Temple and Lehmann bounds for a Coulomb potential with an exponential well in the p wave

In the continuum in three dimensions, H = −½∇² + V(r) in atomic units, with V(r) = −1/r − 2e^(−r). Bound the lowest level E with ℓ = 1, using N-term polynomials in r times r² e^(−0.9r) or in r² times r² e^(−0.175r²) as reduced radial functions. Errors are relative to the binding energy.

Bounds are rounded outwards (lower ones down, upper ones up), and Temple's parameter ρ is rounded down. Errors and the gap come from the printed numbers.

Temple's bound, E ≥ ⟨H⟩ − σ²/(ρ − ⟨H⟩) with σ² = ⟨H²⟩ − ⟨H⟩², follows from (H − E)(H − ρ) ≥ 0. It needs a ρ above ⟨H⟩ and no higher than the rest of this sector's spectrum. Interval arithmetic shows V + 1/r² ≥ −0.0935 + 0.012311145/sinh²(0.33r) − 0.84889728 sech²(0.33r). That Pöschl–Teller potential, a constant plus ½[α²s(s − 1)/sinh²(αr) − α²b(b + 1) sech²(αr)] with α = 0.33, s = 1.19 and b = 3.48, adds ½[−α²(b − s − 2n)²] to that constant for n nodes. It therefore has its second level at −0.0935 + ½[−(0.33·0.29)²] ≈ −0.0981, so take ρ = −0.099. For reference, node counting gives −0.26582852 < E < −0.26582850. The tables give the N-term Ritz upper bound, that state's variance and Temple bound, and Lehmann's lower bound. Brackets give errors from the middle of the node count's interval.

For u = r² e^(−0.9r), Hu/u = 0.8/r − 0.405 − 2e^(−r). ⟨1/r⟩ = 9/20 = 0.45 and ⟨e^(−r)⟩ = 59049/537824 ≈ 0.1097924, so ⟨H⟩ ≈ −0.264585. The square is 0.64/r² − 0.648/r + 0.164025 − 3.2e^(−r)/r + 1.62e^(−r) + 4e^(−2r), so ⟨H²⟩ ≈ 0.172800 − 0.291600 + 0.164025 − 0.245935 + 0.177864 + 0.095390 ≈ 0.072544 and σ² ≈ 0.002539. Temple subtracts 0.002539/0.1656 ≈ 0.01533.
With u normalized and ru added, the matrices of 1, H and H² are S ≈ [[1, 2.77778], [2.77778, 9.25926]], H ≈ [[−0.264585, −0.717116], [−0.717116, −1.86803]] and G ≈ [[0.0725441, 0.189209], [0.189209, 0.647676]]. From the unrounded entries, Ritz's equation is λ² + 0.2163730λ − 0.01296241 ≈ 0. Lehmann's bound, the best Temple bound in the span, is the root below ρ of det(G − ρH − λ(H − ρS)), here λ² − 0.4267622λ − 0.1970030 ≈ 0.
N | Ritz | its σ² | its Temple bound | Lehmann
1 | −0.2645 (0.50%) | 0.00254 | −0.280 (5.3%) | −0.280 (5.3%)
2 | −0.26524 (0.22%) | 0.00316 | −0.285 (7.2%) | −0.280 (5.3%)
3 | −0.26532 (0.19%) | 0.00385 | −0.289 (8.7%) | −0.278 (4.6%)
4 | −0.26554 (0.11%) | 0.00213 | −0.279 (5.0%) | −0.2700 (1.6%)
6 | −0.265796 (0.012%) | 0.000245 | −0.2673 (0.55%) | −0.26619 (0.14%)
8 | −0.2658271 (0.00053%) | 6.44×10⁻⁶ | −0.265866 (0.014%) | −0.2658375 (0.0034%)
At N = 8 (80 ms), the Ritz state's innermost 1% of probability carries 57% of σ², and its outermost 1% carries 5%. The node count's ρ = −0.078 would take Lehmann's bound to −0.2658354 (0.0026%).

For u = r² e^(−0.175r²), Hu/u = −1/r + 0.875 − 0.06125r² − 2e^(−r). ⟨1/r⟩ = 2√35/(15√π) ≈ 0.445039, ⟨r²⟩ = 50/7 ≈ 7.14286 and ⟨e^(−r)⟩ ≈ 0.106772, so ⟨H⟩ ≈ −0.221083. The square is 1/r² − 1.75/r + 0.765625 + 0.1225r − 0.1071875r² + 0.0037515625r⁴ + 4e^(−r)/r − 3.5e^(−r) + 0.245r²e^(−r) + 4e^(−2r), so ⟨H²⟩ ≈ 0.2333333 − 0.7788178 + 0.7656250 + 0.3115271 − 0.7656250 + 0.2679688 + 0.2533802 − 0.3737025 + 0.1135472 + 0.0749132 ≈ 0.102150 and σ² ≈ 0.053272. Temple subtracts 0.053272/0.12208 ≈ 0.4364.
Adding r²u gives S ≈ [[1, 7.14286], [7.14286, 71.4286]], H ≈ [[−0.221083, −1.59499], [−1.59499, −7.29378]] and G ≈ [[0.10215, 0.625852], [0.625852, 6.98235]]. From the unrounded entries, Ritz's equation is λ² + 0.0146897λ − 0.0456423 ≈ 0. Lehmann's is λ² + 0.0641385λ − 0.372454 ≈ 0.
N | Ritz | its σ² | its Temple bound | Lehmann
1 | −0.221 (17%) | 0.0533 | −0.658 (148%) | −0.658 (148%)
2 | −0.221 (17%) | 0.0529 | −0.655 (146%) | −0.644 (142%)
3 | −0.2536 (4.6%) | 0.03066 | −0.452 (70%) | −0.408 (53%)
4 | −0.254 (4.4%) | 0.0302 | −0.449 (69%) | −0.408 (53%)
6 | −0.2612 (1.7%) | 0.0198 | −0.384 (44%) | −0.351 (32%)
8 | −0.2636 (0.84%) | 0.0140 | −0.349 (31%) | −0.326 (23%)
At N = 8 (1.9 s), the Ritz state's innermost 1% of probability carries 65% of σ², and its outermost 1% carries 2%.

With ρ = −0.099, the tables give at best −0.2658375 ≤ E ≤ −0.2658271, a gap of 0.0039%.